A spin-3 Bose gas with collision energies 0, 1, 0, 1: bounds for all particle numbers

N bosons of spin f = 3 share one spatial mode, so each has 7 states. With n_F the number of pairs of total spin F = 0, 2, 4, 6,
H = n₂ + n₆.
Bound the ground-state energy E_N for every N, and the energy per pair e = lim 2E_N/N².

Bounds are rounded outwards (lower ones down, upper ones up).

The energy per pair is linear in the fractions x_F of pairs with each F, and any condensate bounds it from above. In one Zeeman state the x_F are squared Clebsch–Gordan coefficients, and the energies are about 1 for |3⟩, 0.5455 for |2⟩, 0.7403 for |1⟩ and 0.6234 for |0⟩. The lowest has x = (0, 0, 5/11, 6/11). Among all superpositions of two Zeeman states, the following have the two lowest interior minima. The state √p |2⟩ + √(1 − p) |−2⟩ has (6/11) p² + (6/11) (1 − p)² + (12/77) p(1 − p), which is 24/77 ≤ 0.312 at p = 1/2. The state √p |3⟩ + √(1 − p) |0⟩ has p² + (48/77) (1 − p)² + (4/11) p(1 − p), which is 500/1067 ≤ 0.469 at p = 34/97. A search over all 7 amplitudes finds nothing below the best of these, so e ≤ 0.312, with x ≈ (0.143, 0, 0.545, 0.312).

For k = 1, …, 6, the rank-k multipole's square, N + 2 Σ R_k(F) n_F with the 6j symbol R_k(F) = 7{3 3 F; 3 3 k}, isn't negative. So G_k = Σ R_k(F) x_F ≥ −1/(N − 1), which tends to 0. Minimizing over the x_F under such conditions bounds e from below. Start from e ≥ 0 at x₀ = 1, and each time impose the violated one that gains most.
1. G₁ = (−12 x₀ − 9 x₂ − 2 x₄ + 9 x₆)/12 is −1 there. Imposing G₁ ≥ 0 gives e ≥ 0.181, at x₄ = 9/11 and x₆ = 2/11. In its place, G₃ (which was −1.0) would give no gain and G₅ (which was −1.0) would give no gain.
2. G₂ = (60 x₀ + 19 x₂ − 30 x₄ + 25 x₆)/60 is −1/3 there. Imposing G₂ ≥ 0 gives e ≥ 0.311, at x₀ = 1/7, x₄ = 6/11 and x₆ = 24/77.
All 6 now hold. As Σ x_F = 1,
x₂ + x₆ = 24/77 + (54/77) G₁ + (30/77) G₂ + (12/11) x₂,
so for every N, (24/77) N(N − 1) − (12/11) N ≤ 2E_N ≤ (24/77) N(N − 1).

The two sides meet: e = 24/77, against a mean of 9/14 over all pair states. So the condensate √(1/2) |2⟩ + √(1/2) |−2⟩ is a global minimum, and any other also has G₁ = G₂ = x₂ = 0. Unrounded, the best condensate has G₁ = 0, G₂ = 0, G₃ = 0, G₄ ≈ 0.42, G₅ = 0, G₆ ≈ 0.17.

At finite N, the bounds on E_N are:
N | ≥ (same certificate) | ≥ (linear program at this N) | ≤ (diagonalization) | ≤ (condensate)
8 | 4.3 | 4.3 | 5.9 | 8.8
9 | 6.3 | 6.3 | 8.4 | 11.3
12 | 14.0 | 14.0 | 16.3 | 20.6
16 | 28.6 | 28.6 | 31.7 | 37.5
24 | 72.9 | 72.9 | 77.3 | 86.1